Positive operators on three qubits: is AB + BA ≥ 0?

X, Y, Z are Pauli matrices, and a string is a product of them. Show that A and B are nonnegative, and decide whether AB + BA ≥ 0, as it would be for numbers.
  (a) A = 4 − Z₁ + 3Z₃; B = 6 + X₁ − 2Z₂X₃ − 3Y₂Y₃
  (b) A = 5 − 3Z₁ + 2Z₃; B = 7 − X₁ − 3Z₂X₃ − 3Y₂Y₃
  (c) A = 6 − 2Z₁ − 3Z₃; B = 8 − X₁ − 3Z₂X₃ + 4Y₂Y₃
  (d) A = 5 + Z₁ − 4Z₃; B = 7 − X₁ − 3Z₂X₃ − 3Y₂Y₃

Bounds are rounded outwards (lower ones down, upper ones up).

(a) A sum Σ aP of mutually anticommuting strings squares to Σ a², so it is at least −√(Σ a²). Splitting the terms into such groups,
  −Z₁ + 3Z₃ ≥ −4 (term by term)
and A ≥ 0. Likewise
  X₁ − 2Z₂X₃ − 3Y₂Y₃ ≥ −6 (term by term)
and B ≥ 0. If A and B commuted, that would settle it. But AB − BA = −2iY₁ − 12iZ₂Y₃ + 18iY₂X₃.

Anticommuting pairs drop out of the symmetric product: AB + BA = 48 + 4Z₁Z₂X₃ + 6Z₁Y₂Y₃ − 12Z₁ + 6X₁Z₃ + 36Z₃ + 8X₁ − 16Z₂X₃ − 24Y₂Y₃. The question is whether M = AB + BA = 48 + 2H is nonnegative, where H = 2Z₁Z₂X₃ + 3Z₁Y₂Y₃ − 6Z₁ + 3X₁Z₃ + 18Z₃ + 4X₁ − 8Z₂X₃ − 12Y₂Y₃.

Take the state (unnormalized, with Z = 1 on ↑):
  2|↑↑↑⟩ + 5|↑↑↓⟩ + 2|↑↓↑⟩ − 5|↑↓↓⟩ − |↓↑↑⟩ − 2|↓↑↓⟩ − |↓↓↑⟩ + 2|↓↓↓⟩ on sites 1, 2 and 3, with ⟨X₁⟩ = ⟨Z₃⟩ = −12/17, ⟨Z₁⟩ = ⟨Y₂Y₃⟩ = ⟨Z₂X₃⟩ = 12/17, ⟨X₁Z₃⟩ = ⟨Z₁Y₂Y₃⟩ = ⟨Z₁Z₂X₃⟩ = 8/17
This gives ⟨H⟩ = 2·(8/17) + 3·(8/17) − 6·(12/17) + 3·(8/17) + 18·(−12/17) + 4·(−12/17) − 8·(12/17) − 12·(12/17) = −512/17 ≤ −30.1176. Then ⟨M⟩ = 48 + 2·(−512/17) = −208/17 ≤ −12.2352, so the inequality is false. M's least eigenvalue (uncertified) is about −12.376.

(b) Grouping the terms,
  −3Z₁ + 2Z₃ ≥ −5 (term by term)
and A ≥ 0. Likewise
  −X₁ − 3Z₂X₃ − 3Y₂Y₃ ≥ −7 (term by term)
and B ≥ 0. But AB − BA = 6iY₁ − 12iZ₂Y₃ + 12iY₂X₃.

Now AB + BA = 70 + 18Z₁Z₂X₃ + 18Z₁Y₂Y₃ − 42Z₁ − 4X₁Z₃ + 28Z₃ − 10X₁ − 30Z₂X₃ − 30Y₂Y₃. The question is whether M = AB + BA = 70 + 2H is nonnegative, where H = 9Z₁Z₂X₃ + 9Z₁Y₂Y₃ − 21Z₁ − 2X₁Z₃ + 14Z₃ − 5X₁ − 15Z₂X₃ − 15Y₂Y₃.

Take the state:
  2|↑↑↑⟩ + 5|↑↑↓⟩ + 2|↑↓↑⟩ − 5|↑↓↓⟩ + |↓↑↑⟩ + |↓↑↓⟩ + |↓↓↑⟩ − |↓↓↓⟩ on sites 1, 2 and 3, with ⟨X₁⟩ = 14/31, ⟨Z₁⟩ = 27/31, ⟨Z₃⟩ = −21/31, ⟨X₁Z₃⟩ = −6/31, ⟨Y₂Y₃⟩ = ⟨Z₂X₃⟩ = 22/31, ⟨Z₁Y₂Y₃⟩ = ⟨Z₁Z₂X₃⟩ = 18/31
This gives ⟨H⟩ = 9·(18/31) + 9·(18/31) − 21·(27/31) − 2·(−6/31) + 14·(−21/31) − 5·(14/31) − 15·(22/31) − 15·(22/31) = −1255/31 ≤ −40.4838. Then ⟨M⟩ = 70 + 2·(−1255/31) = −340/31 ≤ −10.9677, so the inequality is false. M's least eigenvalue is about −11.295.

(c) Grouping the terms,
  −2Z₁ − 3Z₃ ≥ −5 (term by term)
and A ≥ 1. Likewise
  −X₁ − 3Z₂X₃ + 4Y₂Y₃ ≥ −8 (term by term)
and B ≥ 0. But AB − BA = 4iY₁ + 18iZ₂Y₃ + 24iY₂X₃.

Now AB + BA = 96 + 12Z₁Z₂X₃ − 16Z₁Y₂Y₃ − 32Z₁ + 6X₁Z₃ − 48Z₃ − 12X₁ − 36Z₂X₃ + 48Y₂Y₃. The question is whether M = AB + BA = 96 + 2H is nonnegative, where H = 6Z₁Z₂X₃ − 8Z₁Y₂Y₃ − 16Z₁ + 3X₁Z₃ − 24Z₃ − 6X₁ − 18Z₂X₃ + 24Y₂Y₃.

Take the state:
  7|↑↑↑⟩ + 3|↑↑↓⟩ − 7|↑↓↑⟩ + 3|↑↓↓⟩ + 3|↓↑↑⟩ + 2|↓↑↓⟩ − 3|↓↓↑⟩ + 2|↓↓↓⟩ on sites 1, 2 and 3, with ⟨X₁⟩ = ⟨Z₂X₃⟩ = 54/71, ⟨Z₁⟩ = ⟨Z₃⟩ = 45/71, ⟨X₁Z₃⟩ = ⟨Z₁Z₂X₃⟩ = 30/71, ⟨Y₂Y₃⟩ = −54/71, ⟨Z₁Y₂Y₃⟩ = −30/71
This gives ⟨H⟩ = 6·(30/71) − 8·(−30/71) − 16·(45/71) + 3·(30/71) − 24·(45/71) − 6·(54/71) − 18·(54/71) + 24·(−54/71) = −3882/71 ≤ −54.6760. Then ⟨M⟩ = 96 + 2·(−3882/71) = −948/71 ≤ −13.3521, so the inequality is false. M's least eigenvalue is about −13.677.

(d) Grouping the terms,
  Z₁ − 4Z₃ ≥ −5 (term by term)
and A ≥ 0. Likewise
  −X₁ − 3Z₂X₃ − 3Y₂Y₃ ≥ −7 (term by term)
and B ≥ 0. But AB − BA = −2iY₁ + 24iZ₂Y₃ − 24iY₂X₃.

Now AB + BA = 70 − 6Z₁Z₂X₃ − 6Z₁Y₂Y₃ + 14Z₁ + 8X₁Z₃ − 56Z₃ − 10X₁ − 30Z₂X₃ − 30Y₂Y₃. The question is whether M = AB + BA = 70 + 2H is nonnegative, where H = −3Z₁Z₂X₃ − 3Z₁Y₂Y₃ + 7Z₁ + 4X₁Z₃ − 28Z₃ − 5X₁ − 15Z₂X₃ − 15Y₂Y₃.

Take the state:
  2|↑↑↑⟩ + |↑↑↓⟩ + 2|↑↓↑⟩ − |↑↓↓⟩ + 5|↓↑↑⟩ + 2|↓↑↓⟩ + 5|↓↓↑⟩ − 2|↓↓↓⟩ on sites 1, 2 and 3, with ⟨X₁⟩ = ⟨Z₃⟩ = ⟨Y₂Y₃⟩ = ⟨Z₂X₃⟩ = 12/17, ⟨Z₁⟩ = −12/17, ⟨X₁Z₃⟩ = 8/17, ⟨Z₁Y₂Y₃⟩ = ⟨Z₁Z₂X₃⟩ = −8/17
This gives ⟨H⟩ = −3·(−8/17) − 3·(−8/17) + 7·(−12/17) + 4·(8/17) − 28·(12/17) − 5·(12/17) − 15·(12/17) − 15·(12/17) = −760/17 ≤ −44.7058. Then ⟨M⟩ = 70 + 2·(−760/17) = −330/17 ≤ −19.4117, so the inequality is false. M's least eigenvalue is about −19.523.